Spin-3/2 Ising model on the AlB₂-type lattice, with J₁, J₂ and D

The infinite AlB₂-type lattice consists of the integer points (x, y, z) with z even and x − y divisible by 3 (type A), or z odd and x − y not divisible by 3 (type B), with metric R² = 2x² + 2xy + 2y² + z². Each site has a doubled spin S = ±1 or ±3, and H = Σ J SᵢSⱼ + Σ D Sᵢ², counting each pair once, with couplings labelled by symmetry class.

class | R² | example | pairs per site
1 | 2 | (1,0,1) to (0,1,1), B–B | 1
2 | 3 | (0,0,0) to (1,0,1), A–B | 4

Bound the ground-state energy per site, E₀, for (J₁, J₂, D) = (3, 2, 4), (2, 1, 3) and (4, −3, 2).

With spatial averages Q = ⟨S²⟩ and C = ⟨SᵢSⱼ⟩, the energy per site is E = J₁C₁ + 4J₂C₂ + (1/3)DQ_A + (2/3)DQ_B. An inequality that holds in every state of a small cluster can be averaged over all the cluster's symmetry images. That makes it a linear constraint on these moments in any configuration, periodic or not. Below, a, b, c, … are the values on a cluster's sites, in order, and brackets give the classes of their pairs. Each step adds a constraint that the last optimum violates, and minimizes E again. The steps were picked from a wider search, with the final certificate known.

For (3, 2, 4), E = (4/3)Q_A + (8/3)Q_B + 3C₁ + 8C₂. Term by term, E ≥ −95 at the moments (Q_A, Q_B, C₁, C₂) = (1, 1, −9, −9).
On the pair a (0,0,0), b (1,0,1) [types AB; in class 2], L₁ = ⟨(a+b)²⟩ = Q_A + Q_B + 2C₂ ≥ 0. It was −16 at the last optimum; now linear programming gives E ≥ −63 at (9, 9, −9, −9).
On the triangle a (0,0,0), b (1,0,1), c (0,1,1) [types ABB; bc in class 1; ab, ac in 2], ⟨(3a+2b+2c)²⟩ = 9Q_A + 8Q_B + 8C₁ + 24C₂ ≥ 1, as the sum is odd, so L₂ = −1 + 9Q_A + 8Q_B + 8C₁ + 24C₂ ≥ 0. It was −136; now E ≥ −53/3 at (9, 1, −9, −2/3).
On (1,0,1), (0,1,1) [types BB; in class 1], ⟨(a+b)²⟩ = 2Q_B + 2C₁, so L₃ = Q_B + C₁ ≥ 0. It was −8, but (9, 9, −9, −10/3) still reaches −53/3.
On the sites of L₂, (a+b+c)² ≥ 1 gives L₄ = −1 + Q_A + 2Q_B + 2C₁ + 4C₂ ≥ 0. It was −16/3; now E ≥ −15 at (9, 9, −1, −6).
On the sites of L₂, ab + ac + bc ≥ −9 in all 4³ states, so L₅ = 9 + C₁ + 2C₂ ≥ 0. It was −4; now E ≥ −41/3 at (9, 5, 3, −6).
The certificate is E + 41/3 = (1/4)L₂ + (1/3)L₄ + (1/3)L₅ + (5/4)(9 − Q_A), in which no term is negative. From above, a search of periodic cells suggests S = −3 where x − y ≡ 0 mod 3; S = +3 for 2; otherwise S = +1 (3-site cell). Per cell SᵢSⱼ sums to 9 over 3 and −72 over 12 pairs, which matches the optimum, so E₀ = −41/3.
Relative to the ordering energy (a uniformly random configuration’s energy minus this one’s), 20 + 41/3 = 101/3, the gap went 242%, 147%, 12%, 12%, 4.0%, 0, and dropping one constraint reopens it to 5.9% (L₂), 5.3% (L₄) or 4.0% (L₅). For general couplings the multipliers are (2J₂ − J₁)/4 on L₂, (3J₁ − 6J₂ + D)/3 on L₄, (3J₁ − 2D)/3 on L₅ and (10J₂ − 5J₁)/4 on (9 − Q_A). Varying J₂ alone, the proof holds for 3/2 ≤ J₂ ≤ 13/6. Below 3/2 the structure is beaten by S = −3 where x − y ≡ 1 mod 3; S = +3 for 2; otherwise S = −1 (3-site cell), with moments (1, 9, −9, 0).

For (2, 1, 3), E = Q_A + 2Q_B + 2C₁ + 4C₂. With L₁ to L₅, E ≥ 1 at (1, 1, −1, 0).
The certificate is E − 1 = L₄. Take S = −3 where x − y ≡ 1 mod 3; S = +3 for 2; otherwise S = −1 (3-site cell). Per cell SᵢSⱼ sums to −27 over 3 and 0 over 12 pairs, and the moments are (1, 9, −9, 0), so E₀ = 1.
Relative to the ordering energy, 15 − 1 = 14, dropping one constraint reopens the gap to 38% (L₄). In this structure (0,0,0) and its periodic copies can each change at no cost, and no two share a term, so the residual entropy is at least (1/3) ln 2 per site.

For (4, −3, 2), E = (2/3)Q_A + (4/3)Q_B + 4C₁ − 12C₂. With L₁ to L₅, E ≥ −394/3 at (1, 9, −9, 9).
On the sites of L₁, L₆ = ⟨(a−b)²⟩ = Q_A + Q_B − 2C₂ ≥ 0. It was −8; now E ≥ −126 at (9, 9, −9, 9).
On the sites of L₂, (2b+2c−3a)² ≥ 1 gives L₇ = −1 + 9Q_A + 8Q_B + 8C₁ − 24C₂ ≥ 0. It was −136; now E ≥ −58 at (9, 9, −9, 10/3).
On the sites of L₂, −ab − ac + bc ≥ −9 in all 4³ states, so L₈ = 9 + C₁ − 2C₂ ≥ 0. It was −20/3; now E ≥ −54 at (9, 9, 9, 9).
The certificate is E + 54 = (4/3)L₆ + 4L₈ + (2/3)(9 − Q_A) + (4/3)(9 − C₂). Take S = −3 everywhere. Per cell SᵢSⱼ sums to 27 over 3 and 108 over 12 pairs, which matches the optimum, so E₀ = −54.
Relative to the ordering energy, 10 + 54 = 64, the gap went 121%, 113%, 6.3%, 0, and dropping one constraint reopens it to 2.1% (L₆) or 6.3% (L₈). As Q_B = 9 + L₆ + (9 − Q_A) − 2(9 − C₂), and Q_B ≤ 9 always, any configuration within ε of E₀ has 9 − (3/2)ε ≤ Q_B ≤ 9.

The searches whose results were kept took 0.2 s.